Concavity between exact solutions for a sextic potential in two dimensions

(a) A particle in two dimensions has H = −∇² + V with V = r⁶/4 + r⁴/2 − 15r²/4 (ħ²/2m = 1). E₀ is its lowest energy with angular momentum ℓ = 1. Enclose E₀ using nearby potentials whose lowest states are known in closed form.
(b) As in (a), with V = r⁶/4 + r⁴/2 − 23r²/4 and ℓ = 3.

Bounds, including those on roots, are rounded outwards (lower ones down, upper ones up). Gaps and percentages come from the rounded numbers as printed.

(a) Writing ψ = re^(iθ)f(r) makes f a radial function in 4 dimensions, with ∇²f = f″ + 3f′/r and weight r³.

Let λ be the coefficient of r² in V, here −15/4. The lowest level E(λ) is a minimum of linear functions, so it is concave. With φ = e^(−r⁴/8 − r²/4),
  Hφ = [(λ + 11/4)r² + 2]φ
  H(r²φ) = [(λ + 19/4)r⁴ + 4r² − 8]φ
  H(r⁴φ) = [(λ + 27/4)r⁶ + 6r⁴ − 24r²]φ
At λ = −2N − 11/4, H keeps polynomials of degree N in r², times φ. The N + 1 eigenfunctions so found have at most N nodes, so they are the lowest.

N = 0, λ = −11/4: E = 2.

N = 1, λ = −19/4: the matrix [[2, −8], [−2, 4]] has the characteristic polynomial E² − 6E − 8, with lowest root 3 − √17, between −1.1232 and −1.1231.

N = 2, λ = −27/4: the matrix [[2, −8, 0], [−4, 4, −24], [0, −2, 6]] has the characteristic polynomial E³ − 12E² − 36E + 240, with lowest root between −4.9684 and −4.9683.

The chord from N = 0 to 1 lies under the curve, so E₀ ≥ (1/2)(2) + (1/2)(−1.1232) ≥ 0.4384. The chord from N = 2 to 1, continued, lies over it: E₀ ≤ (3/2)(−1.1231) − (1/2)(−4.9684) ≤ 0.7996.

A trial state does better. Take f = (1 + 3r²)φ with φ = e^(−5r²/4), so that f′/φ = 7r/2 − 15r³/2. Averaging over the normalized φ², ⟨rⁿ⁺²⟩/⟨rⁿ⟩ = (n + 4)/5, so ⟨r²⟩ = 4/5, ⟨r⁴⟩ = 24/25, ⟨r⁶⟩ = 192/125, ⟨r⁸⟩ = 384/125 and ⟨r¹⁰⟩ = 4608/625. Then
  norm = ⟨9r⁴ + 6r² + 1⟩ = 216/25 + 24/5 + 1 = 361/25
  kinetic = ⟨225r⁶/4 − 105r⁴/2 + 49r²/4⟩ = 432/5 − 252/5 + 49/5 = 229/5
  potential = ⟨9r¹⁰/4 + 6r⁸ − 61r⁶/2 − 22r⁴ − 15r²/4⟩ = 10368/625 + 2304/125 − 5856/125 − 528/25 − 3 = −22467/625
and E₀ ≤ (229/5 − 22467/625)/(361/25) = 6158/9025 < 0.6824.

So 0.4384 ≤ E₀ ≤ 0.6824, a gap of 5.8% of the height above the bottom of the well (4.23). Numerically (uncertified) E₀ ≈ 0.52140. On the same scale the lower bound misses it by 2.0%, and the upper bounds 0.7996 and 0.6824 by 6.6% and 3.8%.

(b) Writing ψ = r³e^(3iθ)f(r) makes f a radial function in 8 dimensions, with ∇²f = f″ + 7f′/r and weight r⁷.

Let λ be the coefficient of r² in V, here −23/4. With φ = e^(−r⁴/8 − r²/4),
  Hφ = [(λ + 19/4)r² + 4]φ
  H(r²φ) = [(λ + 27/4)r⁴ + 6r² − 16]φ
  H(r⁴φ) = [(λ + 35/4)r⁶ + 8r⁴ − 40r²]φ
At λ = −2N − 19/4, H keeps polynomials of degree N in r², times φ.

N = 0, λ = −19/4: E = 4.

N = 1, λ = −27/4: the matrix [[4, −16], [−2, 6]] has the characteristic polynomial E² − 10E − 8, with lowest root 5 − √33, between −0.7446 and −0.7445.

N = 2, λ = −35/4: the matrix [[4, −16, 0], [−4, 6, −40], [0, −2, 8]] has the characteristic polynomial E³ − 18E² − 40E + 640, with lowest root between −6.056 and −6.0559.

The chord from N = 0 to 1 lies under the curve, so E₀ ≥ (1/2)(4) + (1/2)(−0.7446) ≥ 1.6277. The chord from N = 2 to 1, continued, lies over it: E₀ ≤ (3/2)(−0.7445) − (1/2)(−6.056) ≤ 1.9113.

A trial state does better. Take f = φ = r³ e^(−3r²/2), so that f′/φ = 3/r − 3r. Averaging over the normalized φ², ⟨rⁿ⁺²⟩/⟨rⁿ⟩ = (n + 14)/6, so ⟨1/r²⟩ = 1/2, ⟨r²⟩ = 7/3, ⟨r⁴⟩ = 56/9 and ⟨r⁶⟩ = 56/3. Then
  kinetic = ⟨9r² − 18 + 9/r²⟩ = 21 − 18 + 9/2 = 15/2
  potential = ⟨r⁶/4 + r⁴/2 − 23r²/4⟩ = 14/3 + 28/9 − 161/12 = −203/36
and E₀ ≤ 15/2 − 203/36 = 67/36 < 1.8612.

So 1.6277 ≤ E₀ ≤ 1.8612, a gap of 2.5% of the height above the bottom of the well (9.27). Numerically (uncertified) E₀ ≈ 1.69626. On the same scale the lower bound misses it by 0.74%, and the upper bounds 1.9113 and 1.8612 by 2.3% and 1.8%.